Anticommuting sets for the transverse-field Ising model on an infinite decorated chain of three sites per cell

Each site has a spin ½ with Pauli matrices X, Y, Z, and a string is a product of these. H is the sum of h over all shifts of the site numbers by multiples of 3. Enclose the ground-state energy per cell, e₀, for
  (a) h = −4Z₁Z₃ − Z₁Z₄ − Z₁Z₅ − 4Z₂Z₃ − 4Z₂Z₅ − 4Z₃Z₅ − X₁ − 2X₂ − X₃
  (b) h = Z₁Z₃ + Z₁Z₄ + 2Z₁Z₅ + 3Z₂Z₃ + 3Z₂Z₅ + Z₃Z₅ − 2X₁ − 2X₂ − 2X₃
  (c) h = 2Z₁Z₃ + 2Z₁Z₄ + 2Z₁Z₅ + Z₂Z₃ + Z₂Z₅ + Z₃Z₅ − X₁ − 2X₂ − 2X₃

Bounds are rounded outwards (lower ones down, upper ones up). Percentages come from the rounded numbers as printed.

(a) Giving each term its own lowest eigenvalue, e₀ ≥ −22. After averaging the state over shifts, a string and its shifts have the same mean. These terms anticommute:
  Z₁Z₃ with X₁, X₃
  Z₁Z₄ with X₁, X₄
  Z₁Z₅ with X₁, X₅
  Z₂Z₃ with X₂, X₃
  Z₂Z₅ with X₂, X₅
  Z₃Z₅ with X₃, X₅
A sum Σ aP of mutually anticommuting strings squares to Σ a², so it is at least −√(Σ a²). Splitting the terms into such groups,
  −X₁ − 4Z₁Z₃ ≥ −√(1 + 16) = −√17
  −2X₂ − 4Z₂Z₃ ≥ −√(4 + 16) = −2√5
  −X₃ − 4Z₃Z₅ ≥ −√(1 + 16) = −√17
  −Z₁Z₄ − Z₁Z₅ − 4Z₂Z₅ ≥ −6 (term by term)
and e₀ ≥ −6 − 2√5 − 2√17 ≥ −18.7184.

Putting a = ⟨P⟩ gives Σ⟨P⟩² ≤ 1 on any such set. These inequalities can be added with weights, even where the sets overlap. The weighted sets
  7 × {Z₁Z₃, X₁}
  1 × {Z₁Z₃, X₃}
  8 × {Z₂Z₃, X₂}
  2 × {Z₁Z₄, X₁}
  2 × {Z₁Z₅, X₅}
  8 × {Z₂Z₅, X₂}
  8 × {Z₃Z₅, X₃}
add up to 8⟨Z₁Z₃⟩² + 2⟨Z₁Z₄⟩² + 2⟨Z₁Z₅⟩² + 8⟨Z₂Z₃⟩² + 8⟨Z₂Z₅⟩² + 8⟨Z₃Z₅⟩² + 9⟨X₁⟩² + 18⟨X₂⟩² + 9⟨X₃⟩² ≤ 36. By Cauchy–Schwarz, with each squared coupling divided by its coefficient in that sum,
  ⟨h⟩² ≤ 36·(16/8 + 1/2 + 1/2 + 16/8 + 16/8 + 16/8 + 1/9 + 4/18 + 1/9) = 340,
so e₀ ≥ −2√85 ≥ −18.4391.

For an upper bound, take the state (unnormalized, with Z = 1 on ↑), repeated every three sites:
  |↓↓↓⟩ on sites 1, 3 and 5, with ⟨X₁⟩ = ⟨X₃⟩ = ⟨X₅⟩ = 0, ⟨Z₁⟩ = ⟨Z₃⟩ = ⟨Z₅⟩ = −1, ⟨Z₁Z₃⟩ = ⟨Z₁Z₅⟩ = ⟨Z₃Z₅⟩ = 1
A term's mean is the product of its parts' means in the blocks. This gives ⟨h⟩ = −4 − (−1)·(−1) − 1 − 4·(−1)·(−1) − 4·(−1)·(−1) − 4 = −18.

Hence −18.4391 ≤ e₀ ≤ −18, a gap of 2.4% of the trial energy's depth below the spectrum's mean (at 0). A ring of 12 sites gives −18.231 (uncertified).

(b) Term by term, e₀ ≥ −17. Grouping the terms,
  −2X₁ + 2Z₁Z₅ ≥ −√(4 + 4) = −2√2
  −2X₂ + 3Z₂Z₅ ≥ −√(4 + 9) = −√13
  −2X₃ + 3Z₂Z₃ ≥ −√(4 + 9) = −√13
  Z₁Z₃ + Z₁Z₄ + Z₃Z₅ ≥ −3 (term by term)
and e₀ ≥ −3 − 2√2 − 2√13 ≥ −13.0396.

The weighted sets
  1 × {Z₁Z₃, X₁}
  1 × {Z₁Z₃, X₃}
  1 × {Z₂Z₃, X₂}
  5 × {Z₂Z₃, X₃}
  2 × {Z₁Z₄, X₁}
  4 × {Z₁Z₅, X₁}
  6 × {Z₂Z₅, X₂}
  2 × {Z₃Z₅, X₃}
add up to 2⟨Z₁Z₃⟩² + 2⟨Z₁Z₄⟩² + 4⟨Z₁Z₅⟩² + 6⟨Z₂Z₃⟩² + 6⟨Z₂Z₅⟩² + 2⟨Z₃Z₅⟩² + 7⟨X₁⟩² + 7⟨X₂⟩² + 8⟨X₃⟩² ≤ 22. By Cauchy–Schwarz,
  ⟨h⟩² ≤ 22·(1/2 + 1/2 + 4/4 + 9/6 + 9/6 + 1/2 + 4/7 + 4/7 + 4/8) = 1100/7,
so e₀ ≥ −10√77/7 ≥ −12.5357.

For an upper bound, start from the uniform mixture with X₁ = 1, Z₂Z₃ = Z₂Z₅ = −1, repeated every three sites. With c = cos θ and s = sin θ, U = exp(iθG/2) has U†PU = cP + i·sPG if P anticommutes with G. Apply U, with all its repeats, in turn for
  G = Y₁Z₃, c₁ = 3/5, s₁ = −4/5
  G = Z₂Y₃, c₂ = 4/5, s₂ = 3/5
  G = Y₂Z₃, c₃ = 40/41, s₃ = 9/41
Only products of the fixed strings have nonzero means in the starting state, so ⟨Z₁Z₃⟩ = s₁c₂ = −16/25, ⟨Z₁Z₄⟩ = −s₁² = −16/25, ⟨Z₁Z₅⟩ = s₁c₃ = −32/41, ⟨Z₂Z₃⟩ = −c₂c₃ = −32/41, ⟨Z₂Z₅⟩ = −c₃² = −1600/1681, ⟨Z₃Z₅⟩ = c₂c₃ = 32/41, ⟨X₁⟩ = c₁ = 3/5, ⟨X₂⟩ = c₂s₃ = 36/205, ⟨X₃⟩ = s₂c₃ = 24/41. This gives ⟨h⟩ = −16/25 − 16/25 + 2·(−32/41) + 3·(−32/41) + 3·(−1600/1681) + 32/41 − 2·(3/5) − 2·(36/205) − 2·(24/41) ≤ −9.9793.

Hence −12.5357 ≤ e₀ ≤ −9.9793, a gap of 26% of the trial energy's depth below the spectrum's mean (at 0). A ring of 12 sites gives −10.237.

(c) Term by term, e₀ ≥ −14. Grouping the terms,
  −X₁ + 2Z₁Z₄ ≥ −√(1 + 4) = −√5
  −2X₃ + 2Z₁Z₃ ≥ −√(4 + 4) = −2√2
  −2X₅ + 2Z₁Z₅ ≥ −√(4 + 4) = −2√2
  Z₂Z₃ + Z₂Z₅ + Z₃Z₅ ≥ −3 (term by term)
and e₀ ≥ −3 − 4√2 − √5 ≥ −10.8930.

The weighted sets
  4 × {Z₁Z₃, X₃}
  1 × {Z₂Z₃, X₂}
  1 × {Z₂Z₃, X₃}
  4 × {Z₁Z₄, X₁}
  4 × {Z₁Z₅, X₅}
  2 × {Z₂Z₅, X₂}
  2 × {Z₃Z₅, X₃}
add up to 4⟨Z₁Z₃⟩² + 4⟨Z₁Z₄⟩² + 4⟨Z₁Z₅⟩² + 2⟨Z₂Z₃⟩² + 2⟨Z₂Z₅⟩² + 2⟨Z₃Z₅⟩² + 4⟨X₁⟩² + 7⟨X₂⟩² + 7⟨X₃⟩² ≤ 18. By Cauchy–Schwarz,
  ⟨h⟩² ≤ 18·(4/4 + 4/4 + 4/4 + 1/2 + 1/2 + 1/2 + 1/4 + 4/7 + 4/7) = 1485/14,
so e₀ ≥ −10.2991.

For an upper bound, start from the uniform mixture with Z₁Z₃ = Z₁Z₄ = Z₁Z₅ = −1, repeated every three sites. Apply U, with all its repeats, in turn for
  G = Z₁Y₃, c₁ = 21/29, s₁ = 20/29
  G = Z₁Y₅, c₂ = 15/17, s₂ = 8/17
Then ⟨Z₁Z₃⟩ = −c₁ = −21/29, ⟨Z₁Z₄⟩ = −1, ⟨Z₁Z₅⟩ = −c₂ = −15/17, ⟨Z₂Z₃⟩ = −c₁c₂ = −315/493, ⟨Z₂Z₅⟩ = −c₂² = −225/289, ⟨Z₃Z₅⟩ = c₁c₂ = 315/493, ⟨X₁⟩ = 0, ⟨X₂⟩ = s₂ = 8/17, ⟨X₃⟩ = s₁ = 20/29. This gives ⟨h⟩ = 2·(−21/29) + 2·(−1) + 2·(−15/17) − 315/493 − 225/289 + 315/493 − 2·(8/17) − 2·(20/29) ≤ −8.3120.

Hence −10.2991 ≤ e₀ ≤ −8.3120, a gap of 24% of the trial energy's depth below the spectrum's mean (at 0). A ring of 12 sites gives −8.408.